Limits on short-range order in an alloy on the simple cubic lattice

The infinite simple cubic lattice consists of the integer points (x, y, z), with metric R² = x² + y² + z². A fraction θ of the sites hold solute atoms (n = 1), and the rest host atoms (n = 0). Each symmetry class of pairs has a mean P = ⟨nᵢnⱼ⟩ and a Warren–Cowley parameter α = (P − θ²)/(θ − θ²).

class | R² | example | pairs per site
1 | 1 | (0,0,0) to (1,0,0) | 3
2 | 2 | (0,0,0) to (1,1,0) | 6
5 | 5 | (0,0,0) to (2,1,0) | 12

Bound α₅ from both sides, over all arrangements with (θ, α₁, α₂) = (1/2, −0.9, 0.8), (1/4, 0.5, 0.75), (1/6, −0.2, 0.8), (1/5, 0.35, 0.6), (2/5, 0.15, 0.35), (1/4, −0.2, −0.25), (1/5, −0.25, −0.25), (1/6, 0.1, −0.2) or (1/5, 0, 0.05).

An inequality that holds in every state of a small cluster can be averaged over all the cluster's symmetry images. That makes it a linear constraint on the moments (θ, P₁, P₂, P₅) in any configuration, periodic or not. Below, a, b, c, … are the values on a cluster's sites, in order, and brackets give the classes of their pairs. Coexisting domains of periodic structures attain any weighted mean of their moments.

For (1/2, −0.9, 0.8), P = (1 + α)/4.
Trivially P₁ ≥ 0, so α₁ ≥ −1. Let I be solute atoms only where x + y + z ≡ 0 mod 2 (2-site cell, rock-salt order), with moments (1/2, 0, 1/2, 0). Pure I attains it.
On the pair a (0,0,0), b (1,0,0) [in class 1], L₁ = ⟨b(1−a)⟩ = θ − P₁ ≥ 0.
P₁ = θ − L₁ ≤ 1/2, so α₁ ≤ 1. Let II be the pure host, with moments (0, 0, 0, 0). Let III be the pure solute, with moments (1, 1, 1, 1). The mixture (1/2) II + (1/2) III attains it.

Now fix α₁ = −0.9, so that P₁ = 1/40.
On the right triangle a (0,0,0), b (1,0,0), c (0,1,0) [ab, ac in class 1; bc in 2], the integer N = a+b+c has ⟨N⟩ = 3θ and ⟨N²⟩ = 3θ + 4P₁ + 2P₂, so (N−1)(N−2) ≥ 0 gives L₂ = 1 − 3θ + 2P₁ + P₂ ≥ 0.
P₂ = 3θ + L₂ − 1 − 2P₁ ≥ 9/20, so α₂ ≥ 4/5. Let IV be solute atoms only where y + z ≡ 0 mod 2 (2-site cell, space group P4/mmm), with moments (1/2, 1/6, 1/6, 1/6). The mixture (17/20) I + (3/20) IV attains it.
On (0,0,0), (1,1,0) [in class 2], L₃ = ⟨a(1−b)⟩ = θ − P₂ ≥ 0.
P₂ = θ − L₃ ≤ 1/2, so α₂ ≤ 1. The mixture (1/40) II + (19/20) I + (1/40) III attains it.

Now fix α₂ = 0.8, so that P₁ = 1/40 and P₂ = 9/20.
On (0,0,0), (2,1,0), (1,2,0) [bc in 2; ab, ac in 5], (a+b+c−1)(a+b+c−2) ≥ 0 gives L₄ = 1 − 3θ + P₂ + 2P₅ ≥ 0.
P₅ = (3θ + L₄ − 1 − P₂)/2 ≥ 1/40, so α₅ ≥ −9/10. The mixture (17/20) I + (3/20) IV attains it.
On (0,0,0), (1,0,0), (2,1,0) [ab in 1; bc in 2; ac in 5], (a+b−c)(a+b−c−1) ≥ 0 gives L₅ = θ + P₁ − P₂ − P₅ ≥ 0.
P₅ = θ + P₁ − P₂ − L₅ ≤ 3/40, so α₅ ≤ −7/10. Let V be solute atoms only where 2x + 2y + z ≡ 0, 1 mod 4 (4-site cell, space group I4/mmm), with moments (1/2, 1/12, 1/3, 1/4). The mixture (7/10) I + (3/10) V attains it. These bounds on α₅ span 10% of a lone pair's range, −1 to 1. They rule out α₅ = 0.

For (1/4, 0.5, 0.75), P = (1 + 3α)/16, so P₁ = 5/32 and P₂ = 13/64.
On the sites of L₅, (a−b+c)(a−b+c−1) ≥ 0 gives L₆ = θ − P₁ − P₂ + P₅ ≥ 0.
P₅ = P₁ + P₂ + L₆ − θ ≥ 7/64, so α₅ ≥ 1/4. Let VI be solute atoms only where x + y − z ≡ 0, 1, 2 mod 6 (6-site cell, space group P-3m1), with moments (1/2, 1/3, 1/3, 1/6). The mixture (9/16) II + (3/32) I + (9/32) VI + (1/16) III attains it.
P₅ = θ + P₁ − P₂ − L₅ ≤ 13/64, so α₅ ≤ 3/4. Let VII be solute atoms only where x + y − z ≡ 0 mod 3 (3-site cell, space group P-3m1), with moments (1/3, 0, 1/6, 1/6). The mixture (9/16) II + (9/32) VII + (5/32) III attains it. These bounds on α₅ span 38% of a lone pair's range, −1/3 to 1. They rule out α₅ = 0.

For (1/6, −0.2, 0.8), P = (1 + 5α)/36, so P₁ = 0 and P₂ = 5/36.
Trivially P₅ ≥ 0, so α₅ ≥ −1/5. Let VIII be solute atoms only at (0,0,0), with periods (1,1,1), (1,−1,1), (−1,1,1) (4-site cell, space group Im-3m), with moments (1/4, 0, 0, 0). The mixture (11/18) II + (1/9) VIII + (5/18) I attains it.
P₅ = θ + P₁ − P₂ − L₅ ≤ 1/36, so α₅ ≤ 0. The mixture (11/18) II + (1/6) VII + (2/9) I attains it. These bounds on α₅ span 17% of a lone pair's range, −1/5 to 1.

For (1/5, 0.35, 0.6), P = (1 + 4α)/25, so P₁ = 12/125 and P₂ = 17/125.
On a cluster of 12 sites, optimized weights (not listed), checked on all 2¹² states, give L₇ = 22θ − 27P₁ − 22P₂ + 35P₅ ≥ 0.
P₅ = (27P₁ + 22P₂ + L₇ − 22θ)/35 ≥ 148/4375, so α₅ ≥ −27/700. Let IX be solute atoms only where 4y − z ≡ 0, 1, 4, 5 mod 15 (15-site cell, space group Cmmm), with moments (4/15, 8/45, 1/9, 2/45). The mixture (61/125) II + (6/25) IX + (14/125) I + (4/25) VI only reaches −1/60.
On a (0,0,−2), b (0,0,−1), c (0,−2,0), d (0,−1,0), e (−2,0,0), f (−1,0,0), g (0,0,0), k (1,0,0), l (2,0,0), m (0,1,0), o (0,2,0), p (0,0,1), r (0,0,2), add these lines, whose means follow the arrows:
  2(a + c + e + l + o + r) → 12θ
  ab + bg + cd + dg + ef + fg + gk + gm + gp + kl + mo + pr → 12P₁
  −(ad + af + ak + am + bc + be + bl + bo + cf + ck + cp + de + dl + dr + em + ep + fo + fr + ko + kr + lm + lp + mr + op) → −24P₅
  2(bp + dm + fk) − (ag + cg + eg + gl + go + gr) → 0, in a further class 4, with R² = 4
Over 2¹³ states the least sum is 0, so L₈ = θ + P₁ − 2P₅ ≥ 0.
P₅ = (θ + P₁ − L₈)/2 ≤ 37/250, so α₅ ≤ 27/40. Let X be solute atoms only at (0,0,0), (2,1,0), (1,2,0), (1,0,1), (3,1,1), (0,2,1), (1,1,2), (0,1,3), with periods (2,2,2), (2,−2,2), (−2,2,2) (32-site cell, space group Ia-3d), with moments (1/4, 0, 1/16, 1/8). The mixture (68/125) II + (24/125) X + (21/125) VII + (12/125) III attains it. These bounds on α₅ span 57% of a lone pair's range, −1/4 to 1.

For (2/5, 0.15, 0.35), P = (4 + 6α)/25, so P₁ = 49/250 and P₂ = 61/250.
On a cluster of 16 sites, optimized weights (not listed), checked on all 2¹⁶ states, give L₉ = 2 + 4θ − 16P₁ − 8P₂ + 25P₅ ≥ 0.
P₅ = (16P₁ + 8P₂ + L₉ − 2 − 4θ)/25 ≥ 186/3125, so α₅ ≥ −157/375. Let XI be solute atoms only at (0,0,0), (3,0,0), (0,3,0), (1,1,1), (2,1,1), (1,2,1), (1,1,2), (0,0,3), with periods (2,2,2), (2,−2,2), (−2,2,2) (32-site cell, space group Im-3m), with moments (1/4, 1/8, 1/16, 0). Let XII be solute atoms only where y − z ≡ 0, 1 mod 5 (5-site cell, space group Cmmm), with moments (2/5, 4/15, 1/5, 1/10). The mixture (41/500) XI + (189/3200) IX + (2103/3200) XII + (807/4000) I only reaches −2933/7680.
P₅ = (θ + P₁ − L₈)/2 ≤ 149/500, so α₅ ≤ 23/40. Let XIII be solute atoms only where x + 2y − z ≡ 0, 1 mod 4 (4-site cell, space group Cmcm), with moments (1/2, 1/6, 1/4, 1/3). Let XIV be solute atoms only where z ≡ 0 mod 2 (2-site cell, space group P4/mmm), with moments (1/2, 1/3, 1/6, 1/3). The mixture (484/625) X + (3/125) XIII + (9/625) XIV + (117/625) III only reaches 57/100. These bounds on α₅ span 60% of a lone pair's range, −2/3 to 1.

For (1/4, −0.2, −0.25), P = (1 + 3α)/16, so P₁ = 1/40 and P₂ = 1/64.
Trivially P₅ ≥ 0, so α₅ ≥ −1/3. The mixture (1/160) II + (63/80) VIII + (1/5) XI + (1/160) I attains it.
On a (1,0,−1), b (0,1,−1), c (1,1,−1), d (0,0,0), e (1,0,0), f (2,0,0), g (0,1,0), k (1,1,0), l (2,1,0), m (0,2,0), o (1,2,0), p (0,0,1), r (1,0,1), s (0,1,1), t (1,1,1), u (2,1,1), v (1,2,1), add:
  −(d + r + s) − 2(e + g + t) − 3k → −12θ
  2(ek + gk + kt) + ac + ae + bc + bg + ck + de + dg + dp + ef + er + fl + gm + gs + kl + ko + lu + mo + ov + pr + ps + rt + st + tu + tv → 30P₁
  2(ce + cg + eg + el + ep + et + go + gp + gt + lt + ot + pt) + ab + ad + af + ak + bd + bk + bm + cl + co + dk + dr + ds + fk + fr + fu + km + kr + ks + ku + kv + lo + ms + mv + rs + ru + sv + uv → 51P₂
  −(ao + ap + at + bl + bp + bt + cr + cs + cu + cv + dl + do + em + ev + fg + fo + fp + gu + lm + ls + mp + or + pu + pv) → −24P₅
Over 2¹⁷ states the least sum is −3, so L₁₀ = 1 − 4θ + 10P₁ + 17P₂ − 8P₅ ≥ 0.
P₅ = (1 − 4θ + 10P₁ + 17P₂ − L₁₀)/8 ≤ 33/512, so α₅ ≤ 1/96. Let XV be solute atoms only at (0,0,0), with periods (1,0,0), (0,2,0), (0,0,2) (4-site cell, space group P4/mmm), with moments (1/4, 1/12, 0, 1/12). The mixture (9/20) VIII + (1/4) X + (3/10) XV only reaches −1/30. These bounds on α₅ span 26% of a lone pair's range, −1/3 to 1.

For (1/5, −0.25, −0.25), P = (1 + 4α)/25, so P₁ = 0 and P₂ = 0.
Trivially P₅ ≥ 0, so α₅ ≥ −1/4. The mixture (1/5) II + (4/5) VIII attains it.
On a cluster of 16 sites, optimized weights (not listed), checked on all 2¹⁶ states, give L₁₁ = 3 − 12θ + 56P₁ + 82P₂ − 36P₅ ≥ 0.
P₅ = (3 − 12θ + 56P₁ + 82P₂ − L₁₁)/36 ≤ 1/60, so α₅ ≤ −7/48. Let XVI be solute atoms only at (0,0,0), with periods (2,0,0), (1,2,0), (1,0,2) (8-site cell, space group I4/mmm), with moments (1/8, 0, 0, 1/24). The mixture (2/5) XVI + (3/5) VIII attains it. These bounds on α₅ span 8.3% of a lone pair's range, −1/4 to 1. They rule out α₅ = 0.

For (1/6, 0.1, −0.2), P = (1 + 5α)/36, so P₁ = 1/24 and P₂ = 0.
Trivially P₅ ≥ 0, so α₅ ≥ −1/5. Let XVII be solute atoms only at (0,0,0), with periods (1,0,0), (0,2,2), (0,2,−2) (8-site cell, space group P4/mmm), with moments (1/8, 1/24, 0, 0). Let XVIII be solute atoms only where 2y − z ≡ 0 mod 6 (6-site cell, space group P2/m), with moments (1/6, 1/18, 0, 1/72). The mixture (1/3) XVII + (1/2) XVIII + (1/6) VIII only reaches −3/20.
On a cluster of 17 sites, optimized weights (not listed), checked on all 2¹⁷ states, give L₁₂ = 14θ − 3P₁ + 51P₂ − 38P₅ ≥ 0.
P₅ = (14θ − 3P₁ + 51P₂ − L₁₂)/38 ≤ 53/912, so α₅ ≤ 83/380. The mixture (1/6) II + (1/3) XVI + (1/2) XV only reaches 1/5. These bounds on α₅ span 35% of a lone pair's range, −1/5 to 1.

For (1/5, 0, 0.05), P = (1 + 4α)/25, so P₁ = 1/25 and P₂ = 6/125.
Trivially P₅ ≥ 0, so α₅ ≥ −1/4. The mixture (32/125) II + (46/125) VIII + (8/25) XI + (7/125) I attains it.
On a cluster of 18 sites, optimized weights (not listed), checked on all 2¹⁸ states, give L₁₃ = 5θ + 2P₁ + 5P₂ − 12P₅ ≥ 0.
P₅ = (5θ + 2P₁ + 5P₂ − L₁₃)/12 ≤ 11/100, so α₅ ≤ 7/16. Let XIX be solute atoms only at (0,0,0), (1,1,0), with periods (2,0,0), (1,2,0), (1,0,2) (8-site cell, space group Fmmm), with moments (1/4, 1/24, 1/24, 1/8). The mixture (179/625) II + (224/625) X + (168/625) XIX + (54/625) XIV only reaches 21/50. These bounds on α₅ span 55% of a lone pair's range, −1/4 to 1.

The searches whose results were kept took 5 s.